Pairing of 11 active neutrons in the orbits below ²⁰⁸Pb: quasi-spin bounds

Above a frozen core, the model keeps six levels (h9/2, f7/2, i13/2, p3/2, f5/2, p1/2) at ε = 0, 1.1, 1.8, 2.5, 2.8, 3.4 MeV, with room for 5, 4, 7, 2, 3, 1 time-reversed pairs. Of the 11 neutrons, one in f7/2 stays unpaired (seniority 1), and its fixed energy 1.1 is left out. With p_j pairs in level j, and S₊ = Σ S_j₊ creating a pair in any state,
H = 2.2 p₂ + 3.6 p₃ + 5 p₄ + 5.6 p₅ + 6.8 p₆ − G S₊S₋, G = 0.8 MeV.
Bound the lowest energy E in this sector.

Bounds are rounded outwards (lower ones down, upper ones up), and the terms that go into them to the safe side. Gaps come from the printed numbers, unless stated otherwise.

Blocking leaves Ω = 5, 3, 7, 2, 3, 1 places for 5 pairs. The levels are quasi-spins 5/2, 3/2, 7/2, 1, 3/2, 1/2, with S_j₊S_j₋ = p_j(Ω_j − p_j + 1). The Fermi sea p = (5, 0, 0, 0, 0, 0) gives E ≤ 0 − 0.8·(5·1) = −4. The total quasi-spin is ≤ 21/2, so its Casimir gives S₊S₋ ≤ 5·17 = 85 and E ≥ 0 − 0.8·85 = −68. The state φ that attains 85 fills each level to 5/21, and has energy (5/21)·65.4 − 68 ≤ −52.4.

Pair vibrations (RPA). Close the lowest level, with five pairs and energy 0. Let b = S_j₋/√Ω_j above and S_j₊/√Ω_j below. Then b†b is at most the number of excitations and [b, b†] ≤ 1, so Bogoliubov's sum of squares for true bosons, if stable, still bounds H from below. Give the bosons the coupling 0.087, and bound the other 0.713 of G by the Casimir. The modes solve
5/z + 3/(2.2 − z) + 7/(3.6 − z) + 2/(5 − z) + 3/(5.6 − z) + 1/(6.8 − z) = 1/0.087.
At z = 1.02 the left side is at most 4.902 + 2.543 + 2.714 + 0.503 + 0.656 + 0.174 < 1/0.087, so this chemical potential is stable, and the root below that is ≤ 1.02. Its shift from the closed level gives the zero-point energy, so E ≥ 0 − (1.02 − 0) − 0.713·85 ≥ −61.7.

Schur complement. The state φ draws 5 of 21 places without replacement, so its energy variance is (5·16/20)·[295.56/21 − (65.4/21)²] ≤ 17.51. Orthogonal to φ the quasi-spin is ≤ 19/2, so S₊S₋ ≤ 4·16 and H ≥ 0 − 0.8·64 = −51.2. With φ's energy rounded down, the lower root of (−52.43 − E)(−51.2 − E) = 17.51 gives E ≥ −56.05.

Two-level pieces. Write H as a sum of five pieces, each with one step of the spectrum and a share of G, so that E is at least the sum of their minima. With q pairs above level k, a piece is tridiagonal in q, for two quasi-spins that Perron–Frobenius makes maximal.
k | piece | quasi-spins | q | lowest ≥
1 | 2.2 q − 0.312 S₊S₋ | 5/2, 8 | 0 to 5 | −18.728
2 | 1.4 q − 0.216 S₊S₋ | 4, 13/2 | 0 to 5 | −14.449
3 | 1.4 q − 0.176 S₊S₋ | 15/2, 3 | 0 to 5 | −13.351
4 | 0.6 q − 0.056 S₊S₋ | 17/2, 2 | 0 to 4 | −4.345
5 | 1.2 q − 0.04 S₊S₋ | 10, 1/2 | 0 to 1 | −3.275
Piece 1 has diagonal (−1.56, −5.288, −7.768, −9, −8.984, −7.72) and off-diagonal −0.312·(√80, √240, √378, √416, √300). Shifted by 18.728, its pivots are 17.2, 13.0, 9.16, 5.71, 2.65, 0.0036 > 0.
Piece 4 has diagonal (−3.64, −2.76, −1.656, −0.328, 1.224) and off-diagonal −0.056·(√260, √336, √270, √128). Shifted by 4.345, its pivots are 0.705, 0.428, 0.230, 0.331, 4.4 > 0.
Piece 5 has diagonal (−3.2, −1.56) and off-diagonal −0.04·(√80). Shifted by 3.275, its pivots are 0.0750, 0.0083 > 0.
Summing all five, E ≥ −54.15.

Barta. No off-diagonal element of H is positive, so E is at least the least local energy Hψ/ψ of any ψ > 0. With the amplitude Π x_j^p_j on each placement of the 5 pairs, Hψ/ψ = Σ 2ε_j p_j − G[5 + (Σ p_j/x_j)(Σ (Ω_j − p_j) x_j)]. For x = 1, 0.863, 0.795, 0.736, 0.714, 0.672, the five lowest of the 164 fillings p and the highest are
(0, 3, 2, 0, 0, 0): 13.8 − 0.8·(5 + 5.99197·13.261) ≥ −53.768
(5, 0, 0, 0, 0, 0): 0 − 0.8·(5 + 5·12.44) ≥ −53.760
(0, 2, 3, 0, 0, 0): 15.2 − 0.8·(5 + 6.09109·13.329) ≥ −53.751
(0, 0, 5, 0, 0, 0): 18 − 0.8·(5 + 6.28931·13.465) ≥ −53.749
(0, 1, 4, 0, 0, 0): 16.6 − 0.8·(5 + 6.1902·13.397) ≥ −53.745
(3, 0, 0, 0, 1, 1): 12.4 − 0.8·(5 + 5.88866·13.054) ≥ −53.097
So E ≥ −53.768.

The projected BCS state (S₁₊ + 0.87 S₂₊ + 0.8 S₃₊ + 0.74 S₄₊ + 0.71 S₅₊ + 0.67 S₆₊)⁵|blocked⟩/5! has a squared norm of about 3429, the t⁵ coefficient of (1 + t)⁵ (1 + 0.7569 t)³ (1 + 0.64 t)⁷ (1 + 0.5476 t)² (1 + 0.5041 t)³ (1 + 0.4489 t). It has ⟨p⟩ ≈ 1.57, 0.764, 1.56, 0.392, 0.548, 0.165 and, from unrounded values, Σ 2ε_j⟨p_j⟩ ≤ 13.4414 and ⟨S₊S₋⟩ ≥ 83.656, so E ≤ 13.4414 − 0.8·83.656 ≤ −53.483. Barta's least and greatest local energies Hψ/ψ for a converged ψ > 0 (164 components, 30 ms) give −53.484 ≤ E ≤ −53.483, with ⟨p⟩ ≈ 1.57, 0.763, 1.56, 0.390, 0.553, 0.165. That upper bound is a gain of 49.483 MeV on the sea, which this projected state matches to these digits.

The column G = 0.8 gives the gap from each lower bound above to −53.483, as a share of that gain. The other two use their own gains, and retuned, unrounded bounds.
method | G = 0.2 | G = 0.8 | G = 3.2 | time
Casimir | 242% | 29% | 6.4% | <1 ms
bosons | 106% | 17% | 3.7% | 0.2 s
Schur | 182% | 5.2% | 0.031% | <1 ms
two-level pieces | 29% | 1.3% | 0.076% | 0.1 s
Barta | 23% | 0.58% | 0.026% | 30 ms